A Schur complement for Rydberg atoms with blockade on an open chain of five sites

The bonds ⟨ij⟩ are 1–2, 2–3, 3–4, 4–5. Each atom is 0 or 1 (excited, at energy δ), and bonded atoms are never both excited. Each allowed flip has amplitude −g. Enclose the lowest eigenvalue E₀ for
  (a) g = 1 on site 3, 3 on sites 1, 5 and 2 elsewhere; δ = −2 on site 3, −6 on sites 1, 5 and −1 elsewhere
  (b) g = 1; δ = −4 on site 3, 2 on sites 1, 5 and 1 elsewhere
  (c) g = 2 on sites 2, 4 and 3 elsewhere; δ = 4 on site 3, −6 on sites 1, 5 and 0 elsewhere

Bounds, including intermediate ones, are rounded outwards (lower ones down, upper ones up). Percentages come from the rounded numbers as printed.

(a) No off-diagonal element is positive, so by Perron–Frobenius some ground state is nonnegative and has every symmetry. Up to the site permutation (1 5)(2 4), the amplitudes (with their weights) are ψ₁ on 00000 (1), ψ₂ on 10000 (2), ψ₃ on 01000 (2), ψ₄ on 00100 (1), ψ₅ on 10100 (2), ψ₆ on 10010 (2), ψ₇ on 10001 (1), ψ₈ on 01010 (1), ψ₉ on 10101 (1). The weight w counts the configurations that share an amplitude. H is symmetric for the squared norm Σ wψ², and ⟨H⟩ = Σ wψ(Hψ)/Σ wψ². On the amplitudes, H acts as
  (Hψ)₁ = −6ψ₂ − 4ψ₃ − ψ₄
  (Hψ)₂ = −3ψ₁ − 6ψ₂ − ψ₅ − 2ψ₆ − 3ψ₇
  (Hψ)₃ = −2ψ₁ − ψ₃ − 3ψ₆ − 2ψ₈
  (Hψ)₄ = −ψ₁ − 2ψ₄ − 6ψ₅
  (Hψ)₅ = −ψ₂ − 3ψ₄ − 8ψ₅ − 3ψ₉
  (Hψ)₆ = −2ψ₂ − 3ψ₃ − 7ψ₆
  (Hψ)₇ = −6ψ₂ − 12ψ₇ − ψ₉
  (Hψ)₈ = −4ψ₃ − 2ψ₈
  (Hψ)₉ = −6ψ₅ − ψ₇ − 14ψ₉

Single out ψ₉, which has the lowest diagonal entry. Call its index a, and write Hₐₖ for the coefficient of ψₖ in (Hψ)ₐ. The block Q of the other amplitudes has no positive off-diagonal element. So for any positive vector u, it exceeds the diagonal matrix of the ratios dₖ = (Qu)ₖ/uₖ by a sum of squares. Eliminating those amplitudes then proves H ≥ E, if E is below every dₖ and Σₖ HₐₖHₖₐ/(dₖ − E) ≤ Hₐₐ − E. With u = (2, 3, 1, 3, 5, 1, 6, 1) the ratios are −25/2, −49/3, −10, −38/3, −52/5, −16, −15, −6, and E = −17.14 passes:
  18/(−52/5 + 17.14) + 1/(−15 + 17.14) ≤ 3.1380 ≤ −14 + 17.14 = 3.14.

For an upper bound, ψ = (2, 4, 0, 4, 9, 1, 9, 0, 22) has Hψ = (−28, −68, −7, −64, −154, −15, −154, 0, −371) and ⟨H⟩ = (−56 − 544 − 256 − 2772 − 30 − 1386 − 8162)/(4 + 32 + 16 + 162 + 2 + 81 + 484) = −186/11 ≤ −16.9090. Second-order perturbation theory, Hₐₐ − Σₖ HₐₖHₖₐ/(Hₖₖ − Hₐₐ), gives −14 − 3 − 1/2 = −17.5, provably too low.

Hence −17.14 ≤ E₀ ≤ −16.9090, a gap of 7.9% of the trial energy's depth below the best unsymmetrized configuration (at −14). Numerically (uncertified) E₀ ≈ −16.9211, so the lower bound has 95% of the slack.

(b) Now
  (Hψ)₁ = −2ψ₂ − 2ψ₃ − ψ₄
  (Hψ)₂ = −ψ₁ + 2ψ₂ − ψ₅ − ψ₆ − ψ₇
  (Hψ)₃ = −ψ₁ + ψ₃ − ψ₆ − ψ₈
  (Hψ)₄ = −ψ₁ − 4ψ₄ − 2ψ₅
  (Hψ)₅ = −ψ₂ − ψ₄ − 2ψ₅ − ψ₉
  (Hψ)₆ = −ψ₂ − ψ₃ + 3ψ₆
  (Hψ)₇ = −2ψ₂ + 4ψ₇ − ψ₉
  (Hψ)₈ = −2ψ₃ + 2ψ₈
  (Hψ)₉ = −2ψ₅ − ψ₇

Single out ψ₄. With u = (1, …, 1) the ratios are −4, −2, −2, −4, 1, 1, 0, −3, and E = −5.79 passes:
  1/(−4 + 5.79) + 2/(−4 + 5.79) ≤ 1.6760 ≤ −4 + 5.79 = 1.79.

With u = (3, 2, 1, 4, 1, 1, 1, 2) the ratios are −2, −5/2, −4, −3, 0, −2, 0, −9/2, and E = −5.22 passes:
  1/(−2 + 5.22) + 2/(−3 + 5.22) ≤ 1.2115 ≤ −4 + 5.22 = 1.22.

For an upper bound, ψ = (7, 3, 1, 28, 12, 1, 1, 0, 5) has Hψ = (−36, −15, −7, −143, −60, −1, −7, −2, −25) and ⟨H⟩ = (−252 − 90 − 14 − 4004 − 1440 − 2 − 7 − 125)/(49 + 18 + 2 + 784 + 288 + 2 + 1 + 25) = −5934/1169 ≤ −5.0761. Second-order perturbation theory gives −4 − 1/4 − 1 = −5.25, provably too low.

Hence −5.22 ≤ E₀ ≤ −5.0761, a gap of 13% of the trial energy's depth below the best unsymmetrized configuration (at −4). Numerically E₀ ≈ −5.0824, so the lower bound has 96% of the slack.

(c) Now
  (Hψ)₁ = −6ψ₂ − 4ψ₃ − 3ψ₄
  (Hψ)₂ = −3ψ₁ − 6ψ₂ − 3ψ₅ − 2ψ₆ − 3ψ₇
  (Hψ)₃ = −2ψ₁ − 3ψ₆ − 2ψ₈
  (Hψ)₄ = −3ψ₁ + 4ψ₄ − 6ψ₅
  (Hψ)₅ = −3ψ₂ − 3ψ₄ − 2ψ₅ − 3ψ₉
  (Hψ)₆ = −2ψ₂ − 3ψ₃ − 6ψ₆
  (Hψ)₇ = −6ψ₂ − 12ψ₇ − 3ψ₉
  (Hψ)₈ = −4ψ₃
  (Hψ)₉ = −6ψ₅ − 3ψ₇ − 8ψ₉

Single out ψ₇. With u = (1, …, 1) the ratios are −13, −14, −7, −5, −11, −11, −4, −14, and E = −18.3 passes:
  18/(−14 + 18.3) + 9/(−14 + 18.3) ≤ 6.2791 ≤ −12 + 18.3 = 6.3.

With u = (3, 6, 1, 2, 4, 2, 1, 7) the ratios are −46/3, −61/6, −14, −25/2, −53/4, −27/2, −4, −80/7, and E = −16.57 passes:
  18/(−61/6 + 16.57) + 9/(−80/7 + 16.57) ≤ 4.5616 ≤ −12 + 16.57 = 4.57.

For an upper bound, ψ = (4, 9, 1, 2, 5, 2, 21, 0, 11) has Hψ = (−64, −148, −14, −34, −76, −33, −339, −4, −181) and ⟨H⟩ = (−256 − 2664 − 28 − 68 − 760 − 132 − 7119 − 1991)/(16 + 162 + 2 + 4 + 50 + 8 + 441 + 121) = −6509/402 ≤ −16.1915. Second-order perturbation theory gives −12 − 3 − 9/4 = −17.25, provably too low.

Hence −16.57 ≤ E₀ ≤ −16.1915, a gap of 9.0% of the trial energy's depth below the best unsymmetrized configuration (at −12). Numerically E₀ ≈ −16.1982, so the lower bound has 98% of the slack.